Ising model on the square-kagome lattice, with J₁, J₂, J₄, Y and h

The infinite square-kagome lattice has sites (−1,−1), (1,−1), (−1,1), (1,1) of type A and (3,0), (0,3) of type B, repeated with periods (6,0) and (0,6), with metric R² = x² + y². Each site has a spin σ = ±1, and H = Σ J σᵢσⱼ + Σ Y σᵢσⱼσₖσₗ − Σ h σᵢ, counting each pair once, with couplings labelled by symmetry class. Y acts on every image of the square (−1,−1), (1,−1), (−1,1), (1,1) (1/6 per site).

class | R² | example | pairs per site
1 | 4 | (−1,1) to (1,1), A–A | 2/3
2 | 5 | (1,1) to (3,0), A–B | 4/3
4 | 16 | (1,1) to (5,1), A–A | 2/3

Bound the ground-state energy per site, E₀, for (J₁, J₂, J₄, Y, h) = (5, 1, −1, −1, 1), (−3, 1, 2, −1, 1) and (−3, 3, 1, −1, 1).

With spatial averages M = ⟨σ⟩, C = ⟨σᵢσⱼ⟩ and U = ⟨σᵢσⱼσₖσₗ⟩, the energy per site is E = (2/3)J₁C₁ + (4/3)J₂C₂ + (2/3)J₄C₄ + (1/6)YU − (2/3)hM_A − (1/3)hM_B. An inequality that holds in every state of a small cluster can be averaged over all the cluster's symmetry images. That makes it a linear constraint on these moments in any configuration, periodic or not. Below, a, b, c, … are the values on a cluster's sites, in order, and brackets give the classes of their pairs. Each step adds a constraint that the last optimum violates, and minimizes E again. The steps were picked from a wider search, with the final certificate known.

For (5, 1, −1, −1, 1), E = −(2/3)M_A − (1/3)M_B + (10/3)C₁ + (4/3)C₂ − (2/3)C₄ − (1/6)U. Term by term, E ≥ −13/2 at the moments (M_A, M_B, C₁, C₂, C₄, U) = (1, 1, −1, −1, 1, 1).
On the pair a (−1,1), b (1,1) [types AA; in class 1], L₁ = ⟨(1−a)(1−b)⟩ = 1 − 2M_A + C₁ ≥ 0. It was −2 at the last optimum; now linear programming gives E ≥ −35/6 at (0, 1, −1, −1, 1, 1).
On (3,0), (1,1) [types BA; in class 2], L₂ = ⟨(1−a)(1−b)⟩ = 1 − M_A − M_B + C₂ ≥ 0. It was −1; now E ≥ −11/2 at (0, 0, −1, −1, 1, 1).
On the triangle a (1,−1), b (3,0), c (1,1) [types ABA; ac in class 1; ab, bc in 2], ⟨(a+b+c)²⟩ = 3 + 2C₁ + 4C₂ ≥ 1, as the sum is odd, so L₃ = 1 + C₁ + 2C₂ ≥ 0. It was −2; now E ≥ −9/2 at (0, 1, −1, 0, 1, 1).
The certificate is E + 9/2 = (1/3)L₁ + (2/3)L₃ + (1/3)(1 − M_B) + (7/3)(1 + C₁) + (2/3)(1 − C₄) + (1/6)(1 − U), in which no term is negative. From above, a search of periodic cells suggests σ = −1 only where x + y ≡ 0 mod 4 (12-site cell). Per cell 8 of 8, 8 of 16 and 0 of 8 pairs are antiparallel, which matches the optimum, so E₀ = −9/2.
Relative to the ordering energy (a uniformly random configuration’s energy minus this one’s), 9/2, the gap went 44%, 30%, 22%, 0, and dropping one constraint reopens it to 7.4% (L₁) or 22% (L₃). For general couplings the multipliers are h/3 on L₁, 2J₂/3 on L₃, h/3 on (1 − M_B), (2J₁ − 2J₂ − h)/3 on (1 + C₁), −2J₄/3 on (1 − C₄) and −Y/6 on (1 − U). Varying h alone, the proof holds for 0 ≤ h ≤ 8.

For (−3, 1, 2, −1, 1), E = −(2/3)M_A − (1/3)M_B − 2C₁ + (4/3)C₂ + (4/3)C₄ − (1/6)U. With L₁ to L₃, E ≥ −31/6 at (1, −1, 1, −1, −1, 1).
On (1,1), (5,1) [types AA; in class 4], L₄ = ⟨(1−a)(1−b)⟩ = 1 − 2M_A + C₄ ≥ 0. It was −2; now E ≥ −29/6 at (0, 0, 1, −1, −1, 1).
On (3,0), (1,1), (5,1) [types BAA; ab, ac in 2; bc in 4], (a+b+c)² ≥ 1 gives L₅ = 1 + 2C₂ + C₄ ≥ 0. It was −2; now E ≥ −23/6 at (0, 1, 1, 0, −1, 1).
The certificate is E + 23/6 = (1/3)L₂ + (1/6)L₄ + (1/2)L₅ + 2(1 − C₁) + (2/3)(1 + C₄) + (1/6)(1 − U). Take σ = −1 only where x + y ≡ 0, 2, 10 mod 12 (12-site cell). Per cell 0 of 8, 8 of 16 and 8 of 8 pairs are antiparallel, which matches the optimum, so E₀ = −23/6.
Relative to the ordering energy, 23/6, the gap went 35%, 26%, 0, and dropping one constraint reopens it to 8.7% (L₄) or 26% (L₅). Dropping just L₂ costs nothing. The simpler choice of σ = +1 on type A and σ = −1 on type B has moments (1, −1, 1, −1, 1, 1), so the certificate's nonzero term is 1 + C₄ = 2, and it lies (2/3)·2 = 4/3 above the lower bound.

For (−3, 3, 1, −1, 1), E = −(2/3)M_A − (1/3)M_B − 2C₁ + 4C₂ + (2/3)C₄ − (1/6)U. With L₁ to L₅, E ≥ −35/6 at (1, −1, 1, −1, 1, 1).
The certificate is E + 35/6 = (1/3)L₂ + (1/6)L₄ + (1/2)L₅ + 2(1 − C₁) + (8/3)(1 + C₂) + (1/6)(1 − U). Take σ = +1 on type A and σ = −1 on type B. Per cell 0 of 4, 8 of 8 and 0 of 4 pairs are antiparallel, which matches the optimum, so E₀ = −35/6.
Relative to the ordering energy, 35/6, dropping one constraint reopens the gap to 11% (L₂) or 17% (L₅). Dropping just L₄ costs nothing. As M_A = 1 − (1/2)L₄ + (1/2)L₅ − (1 + C₂), and M_A ≤ 1 always, any configuration within ε of E₀ has 1 − 3ε ≤ M_A ≤ 1.

The searches whose results were kept took 0.3 s.